One electron in F₂H₂¹⁹⁺, with neighbouring nuclei 0.5 bohr apart

Nuclei of charges 1, 9, 9 and 1 are fixed in that order on a line, 0.5 bohr apart. In atomic units and in the continuum, an electron has h = −∇²/2 − Σ Zₖ/rₖ. Bound its lowest level E.

Final and intermediate bounds are rounded outwards (lower ones down, upper ones up), with their coefficients rounded in the safe direction. Gaps come from the printed bounds.

1. The united atom. With kinetic shares 1/20, 9/20, 9/20, 1/20, h is an average of atoms of charge 20, so E ≥ −20²/2 = −200.

2. One function on each nucleus. With K = (κ² − ∇²)/2, each 1/rₖ is K/κ on e^(−κrₖ) and at most K/(2κ) on its K-orthogonal complement (Coulomb Sturmians). In K's inner product their normalized overlap is S = (1 + κd)e^(−κd) at distance d. So h's nth level is at least −κ²/2 if Σ Zₖ + λₙ ≤ 2κ, where λₙ is the nth largest eigenvalue of SₖₗZₗ.
At κ = 14.6, S is at most 0.0057 (d = 0.5), 0.0001 (d = 1) and 0.0001 (d = 1.5), and λ₁ is at most the largest row sum with the weights 0.01, 1, 1, 0.01:
nuclei 1 and 4: 1 + (9·0.0057 + 9·0.0001 + 0.01·0.0001)/0.01 ≤ 6.221
nuclei 2 and 3: 9 + 9.01·0.0057 + 0.01·0.0001 ≤ 9.052
As 20 + 9.052 ≤ 2·14.6, E ≥ −14.6²/2 = −106.58.

3. A ball around each nucleus. For any vector field F, −∇² ≥ div F − F². Take F outward, of size Z(1 − x²) with x = r/a, in disjoint balls of radius a, and zero outside. In a ball that leaves the potential −W, with W ≤ Z²(1 − x²)²/2 + 2Zx/a + Σ Zₖ/(dₖ − ax), summed over the other nuclei at distances dₖ. That sum is convex, so it lies below its chord. The resulting quartic is convex for x ≥ 0.6, and below that x² − x⁴/2 ≥ 0.82x². Outside the balls the attraction is harmonic, so it peaks on a surface, where it's below W. Hence E ≥ −max W.
Nuclei 1 and 4, a = 0.25: the chord runs from 9/0.5 + 9 + 1/1.5 ≤ 27.67 to 9/0.25 + 9/0.75 + 1/1.25 = 48.8, so
W ≤ 28.17 + 29.13x − x² + x⁴/2 ≤ max(28.17 + 0.6·29.13 − 0.36·0.82, 56.8) = 56.8.
Nuclei 2 and 3, a = 0.25: the chord runs from 10/0.5 + 1 = 21 to 10/0.25 + 1/0.75 ≤ 41.34, so
W ≤ 61.5 + 92.34x − 81x² + 81x⁴/2 ≤ max(61.5 + 0.6·92.34 − 0.36·66.42, 113.34) = 113.34.
So E ≥ −113.34.

4. A trial state. Put e^(−s) at nucleus 2, with s = 9r. Its kinetic energy is (1/2)·9², and its potential is 9·v(s), with v = 1/s − (1/s + 1)e^(−2s).
Charge 9 at the centre: v = 1.
Charge 10 at distance 0.5: s = 4.5 and v ≥ 0.22207.
Charge 1 at distance 1: s = 9 and v ≥ 0.11111.
So E ≤ (1/2)·9² − 9·(9 + 10·0.22207 + 0.11111) ≤ −61.48.

Result: −106.58 ≤ E ≤ −61.48. Relative to the trial state's total binding, 61.48, the gaps are 225% (united atom), 73.4% (Sturmians) and 84.4% (balls). A Gaussian basis gives −64.15 (uncertified), 42.43 above the lower bound and 2.67 below the upper. The nuclei repel by 99/0.5 + 18 + 1/1.5 ≥ 216.66, so the total is at least 110.08, above the −81/2 of separated nuclei.

Second case. Nuclei of charges 1, 9, 9 and 1 are fixed in that order on a line, 1.2 bohr apart.

1. The united atom. As in the last case.

2. A ball around each nucleus.
Nuclei 1 and 4, a = 0.6: the chord runs from 9/1.2 + 9/2.4 + 1/3.6 ≤ 11.53 to 9/0.6 + 9/1.8 + 1/3 ≤ 20.34, so
W ≤ 12.03 + 12.15x − x² + x⁴/2 ≤ max(12.03 + 0.6·12.15 − 0.36·0.82, 23.68) = 23.68.
Nuclei 2 and 3, a = 0.6: the chord runs from 10/1.2 + 1/2.4 = 8.75 to 10/0.6 + 1/1.8 ≤ 17.23, so
W ≤ 49.25 + 38.48x − 81x² + 81x⁴/2 ≤ max(49.25 + 38.48²/(4·66.42), 47.23) ≤ 54.83.
So E ≥ −54.83.

3. A trial state. Put e^(−s) at nucleus 2, with s = 9r. Its kinetic energy is (1/2)·9², and its potential is 9·v(s), with v = 1/s − (1/s + 1)e^(−2s).
Charge 9 at the centre: v = 1.
Charge 10 at distance 1.2: s = 10.8 and v ≥ 0.092592.
Charge 1 at distance 2.4: s = 21.6 and v ≥ 0.046296.
So E ≤ (1/2)·9² − 9·(9 + 10·0.092592 + 0.046296) ≤ −49.24.

Result: −54.83 ≤ E ≤ −49.24. Relative to the trial state's total binding, 49.24, the gaps are 306% (united atom) and 11.4% (balls). The nuclei repel by 99/1.2 + 18/2.4 + 1/3.6 ≥ 90.27, so the total is at least 35.44, above the −81/2 of separated nuclei.

Third case. Nuclei of charges 1, 9, 9 and 1 are fixed in that order on a line, 2 bohr apart.

1. The united atom. As in the last case.

2. A ball around each nucleus.
Nuclei 1 and 4, a = 1: the chord runs from 9/2 + 9/4 + 1/6 ≤ 6.917 to 9 + 9/3 + 1/5 = 12.2, so
W ≤ 7.417 + 7.283x − x² + x⁴/2 ≤ max(7.417 + 0.6·7.283 − 0.36·0.82, 14.2) = 14.2.
Nuclei 2 and 3, a = 1: the chord runs from 10/2 + 1/4 = 5.25 to 10 + 1/3 ≤ 10.34, so
W ≤ 45.75 + 23.09x − 81x² + 81x⁴/2 ≤ max(45.75 + 23.09²/(4·66.42), 28.34) ≤ 47.76.
So E ≥ −47.76.

3. A trial state. Put e^(−s) at nucleus 2, with s = 9r. Its kinetic energy is (1/2)·9², and its potential is 9·v(s), with v = 1/s − (1/s + 1)e^(−2s).
Charge 9 at the centre: v = 1.
Charge 10 at distance 2: s = 18 and v ≥ 0.055555.
Charge 1 at distance 4: s = 36 and v ≥ 0.027777.
So E ≤ (1/2)·9² − 9·(9 + 10·0.055555 + 0.027777) ≤ −45.74.

Result: −47.76 ≤ E ≤ −45.74. Relative to the trial state's total binding, 45.74, the gaps are 337% (united atom) and 4.4% (balls). The nuclei repel by 99/2 + 18/4 + 1/6 ≥ 54.16, so the total is at least 6.4, above the −81/2 of separated nuclei.